Partition function of an Ising spin glass on a prism over an 8-gon

Spins σ = ±1 on sites a to p have H = −ΣJσσ′ over 24 bonds.
J = 1: ab, ai, cd, de, dl, fg, fn, go, hp, ij, jk, kl, op
J = −1: ah, bc, bj, ck, ef, em, gh, ip, lm, mn, no
Bound ln Z at kT = 1.

Bounds are rounded outwards (lower ones down, upper ones up), and the gaps between them come from the printed numbers.

As a trial state, keep only the tree ah, bc, cd, de, em, fg, gh, hp, ij, ip, jk, kl, lm, mn, no. Correlations multiply along it, with t = tanh(1) = 0.7616, so the other bonds' J⟨σσ⟩ are: ab via hpijklmedc, −t¹¹; ai via hp, t³; bj via cdemlk, t⁷; ck via deml, −t⁵; dl via em, t³; ef via mlkjiphg, −t⁹; fn via ghpijklm, t⁹; go via hpijklmn, −t⁹; op via nmlkji, t⁷. Gibbs–Bogoliubov adds (2t³ − t⁵ + 2t⁷ − t⁹ − t¹¹)/T to 16 ln 2 + 15 ln cosh(1), so ln Z ≥ 18.385. Retuning the tree's correlations gives 18.720, with cd moving most, to 0.54.

If a random tree contains each bond with probability ρ, then H is the mean of tree models with couplings J/ρ, and convexity bounds ln Z from above. With the two trees
ab, ah, bj, ck, dl, ef, em, gh, go, ij, ip, jk, kl, lm, no
ab, ai, bc, cd, ck, de, dl, ef, fg, fn, hp, ij, mn, no, op
equally likely, ln Z ≤ 16 ln 2 + 6 ln cosh(1) + 9 ln cosh(2) ≤ 25.619. Over all 150,528 spanning trees, ρ is the effective resistance: 97/168 on ai, bj, ck, dl, em, fn, go, hp; 109/168 on ab, ah, bc, cd, de, ef, fg, gh, ij, ip, jk, kl, lm, mn, no, op. That gives 25.301.

Any n sites can hold Σρ ≤ n − 1, and within that limit the best ρ evens out |J|/ρ. The densest part is the whole graph, with Σ|J| = 24 for 15 tree bonds. So ln Z ≤ 16 ln 2 + 15 ln cosh(8/5) ≤ 25.293, whatever the signs.

Splitting Z by the relative signs of some spins merges them into one, which feels the sum of their fields. Each line bounds one branch's ln Z with its own best ρ, after any constant ΣJσσ′/T among the merged spins.
a = j: field −h + 2i + k; 15 ln 2 + ln cosh(2) + 12 ln cosh(19/12) + ln cosh(1) ≤ 23.3336
a = −j: field 2b − h − k; 15 ln 2 + ln cosh(2) + 12 ln cosh(19/12) + ln cosh(1) ≤ 23.3336
a = j = c: field −b + d − h + 2i; 14 ln 2 + ln cosh(2) + 10 ln cosh(8/5) + 2 ln cosh(1) ≤ 21.3647
a = j = −c: field b − d − h + 2i + 2k; 14 ln 2 + 2 ln cosh(2) + 10 ln cosh(17/10) + ln cosh(1) ≤ 23.1847
a = −j = c: field b + d − h − 2k; 14 ln 2 + ln cosh(2) + 10 ln cosh(8/5) + 2 ln cosh(1) ≤ 21.3647
a = −j = −c: field 3b − d − h; 14 ln 2 + ln cosh(3) + 10 ln cosh(3/2) + 2 ln cosh(1) ≤ 21.4354
a = j = c = l: field −b + 2d − h + 2i + k − m; 13 ln 2 + 2 ln cosh(2) + 8 ln cosh(7/4) + 2 ln cosh(1) ≤ 21.222
a = j = c = −l: field −b − h + 2i − k + m; 13 ln 2 + ln cosh(2) + 8 ln cosh(13/8) + 3 ln cosh(1) ≤ 19.397
a = j = −c = l: field b − h + 2i + 3k − m; 13 ln 2 + ln cosh(3) + ln cosh(2) + 8 ln cosh(13/8) + 2 ln cosh(1) ≤ 21.272
a = j = −c = −l: field b − 2d − h + 2i + k + m; 13 ln 2 + 2 ln cosh(2) + 8 ln cosh(7/4) + 2 ln cosh(1) ≤ 21.222
a = −j = c = l: field b + 2d − h − k − m; 13 ln 2 + ln cosh(2) + 8 ln cosh(13/8) + 3 ln cosh(1) ≤ 19.397
a = −j = c = −l: field b − h − 3k + m; 13 ln 2 + ln cosh(3) + 8 ln cosh(3/2) + 3 ln cosh(1) ≤ 19.466
a = −j = −c = l: field 3b − h + k − m; 13 ln 2 + ln cosh(3) + 8 ln cosh(3/2) + 3 ln cosh(1) ≤ 19.466
a = −j = −c = −l: field 3b − 2d − h − k + m; 13 ln 2 + ln cosh(3) + ln cosh(2) + 8 ln cosh(13/8) + 2 ln cosh(1) ≤ 21.272
The table sums Z over these branches and those of further splits, giving each its own retuned tree for the lower bound. The spins are picked greedily for the upper bound, in an untimed search. Gaps are relative to ln Z − 16 ln 2, which by enumeration is 8.841.
spins merged | ln Z ≥ | ln Z ≤ | gap | time
aj | 19.041 | 24.027 | 56% | 0.2 s
ajc | 19.211 | 23.589 | 50% | 0.3 s
ajcl | 19.411 | 22.785 | 38% | 0.5 s
ajcle | 19.577 | 22.746 | 36% | 0.8 s
ajclen | 19.804 | 21.652 | 21% | 1 s
ajcleng | 19.908 | 20.645 | 8.3% | 1 s
ajclengp | 19.930 | 19.931 | 0.011% | 0.5 s

Of eight rings of 4 bonds, abji, bckj, cdlk, efnm, fgon and ghpo are frustrated. Enumeration gives the levels −16 (×20), −14 (×128), −12 (×480), −10 (×1408), … and ln Z = 19.931. Bethe's choice ρ = 1 gives 21.501, which the bounds already show to be too high. At other temperatures, without branching, ln Z is bounded as follows.
T | tree ≥ | exact | reweighted ≤
4 | 11.56 | 11.82 | 12.26
2 | 13.01 | 13.79 | 15.46
1/2 | 34.11 | 35.11 | 48.72
1/4 | 66.08 | 67.00 | 96.70